The Jordan–Wigner solution of the XY model on an open chain of five sites

Each site has a spin ½ with Pauli matrices X, Y, Z, and a string is a product of these. Enclose the lowest eigenvalue E₀ of
  (a) H = X₁X₂ + 2X₂X₃ + 2X₃X₄ + X₄X₅ − 3Y₁Y₂ − 2Y₂Y₃ − 2Y₃Y₄ − 3Y₄Y₅
  (b) H = −X₁X₂ + X₂X₃ + X₃X₄ − X₄X₅ − 2Y₁Y₂ + Y₂Y₃ + Y₃Y₄ − 2Y₄Y₅
  (c) H = X₁X₂ − X₂X₃ + 2X₃X₄ − X₄X₅ + 2Y₁Y₂ − 3Y₂Y₃ + 2Y₃Y₄ + 2Y₄Y₅

Bounds, including intermediate ones, are rounded outwards (lower ones down, upper ones up). Percentages come from the rounded numbers as printed.

(a) Let aⱼ = Z₁⋯Zⱼ₋₁Xⱼ and bⱼ = Z₁⋯Zⱼ₋₁Yⱼ, which all anticommute and square to 1. Then X₁X₂ = ia₂b₁, X₂X₃ = ia₃b₂, X₃X₄ = ia₄b₃, X₄X₅ = ia₅b₄, Y₁Y₂ = ia₁b₂, Y₂Y₃ = ia₂b₃, Y₃Y₄ = ia₃b₄, Y₄Y₅ = ia₄b₅. So H = Σ Mⱼₖ iaⱼbₖ. Rotating the a's and the b's separately makes M diagonal, so the levels are Σ ±ε over its singular values ε.

Here M = [[0, −3, 0, 0, 0], [1, 0, −2, 0, 0], [0, 2, 0, −2, 0], [0, 0, 2, 0, −3], [0, 0, 0, 1, 0]] and MMᵀ = [[9, 0, −6, 0, 0], [0, 5, 0, −4, 0], [−6, 0, 8, 0, −2], [0, −4, 0, 13, 0], [0, 0, −2, 0, 1]], with characteristic polynomial x⁵ − 36x⁴ + 422x³ − 1764x² + 2401x = x(x² − 18x + 49)². Its roots x = ε² give
  ε² = 0, so ε = 0
  ε² = 9 − 4√2, so 1.828 < ε < 1.829, twice
  ε² = 9 + 4√2, so 3.828 < ε < 3.829, twice
The lowest level is at least −1.829 − 1.829 − 3.829 − 3.829 = −11.316 and at most −11.312.

So −11.316 ≤ E₀ ≤ −11.312, and a zero mode makes it degenerate. The term-by-term bound, −16, is 41% deeper than this lower bound.

(b) Here M = [[0, −2, 0, 0, 0], [−1, 0, 1, 0, 0], [0, 1, 0, 1, 0], [0, 0, 1, 0, −2], [0, 0, 0, −1, 0]] and MMᵀ = [[4, 0, −2, 0, 0], [0, 2, 0, 1, 0], [−2, 0, 2, 0, −1], [0, 1, 0, 5, 0], [0, 0, −1, 0, 1]], with characteristic polynomial x⁵ − 14x⁴ + 67x³ − 126x² + 81x = x(x² − 7x + 9)². Its roots x = ε² give
  ε² = 0, so ε = 0
  ε² = 7/2 − √13/2, so 1.302 < ε < 1.303, twice
  ε² = 7/2 + √13/2, so 2.302 < ε < 2.303, twice
The lowest level is at least −1.303 − 1.303 − 2.303 − 2.303 = −7.212 and at most −7.208.

So −7.212 ≤ E₀ ≤ −7.208, and a zero mode makes it degenerate. The term-by-term bound, −10, is 39% deeper than this lower bound.

(c) Here M = [[0, 2, 0, 0, 0], [1, 0, −3, 0, 0], [0, −1, 0, 2, 0], [0, 0, 2, 0, 2], [0, 0, 0, −1, 0]] and MMᵀ = [[4, 0, −2, 0, 0], [0, 10, 0, −6, 0], [−2, 0, 5, 0, −2], [0, −6, 0, 8, 0], [0, 0, −2, 0, 1]], with characteristic polynomial x⁵ − 28x⁴ + 245x³ − 818x² + 924x = x(x − 7)(x − 3)(x² − 18x + 44). Its roots x = ε² give
  ε² = 7, so ε = √7
  ε² = 3, so ε = √3
  ε² = 0, so ε = 0
  ε² = 9 − √37, so 1.707 < ε < 1.708
  ε² = 9 + √37, so 3.883 < ε < 3.884
The lowest level is at least −1.708 − √3 − √7 − 3.884 = −699/125 − √3 − √7 ≥ −9.970 and at most −9.967.

So −9.970 ≤ E₀ ≤ −9.967, and a zero mode makes it degenerate. The term-by-term bound, −14, is 40% deeper than this lower bound.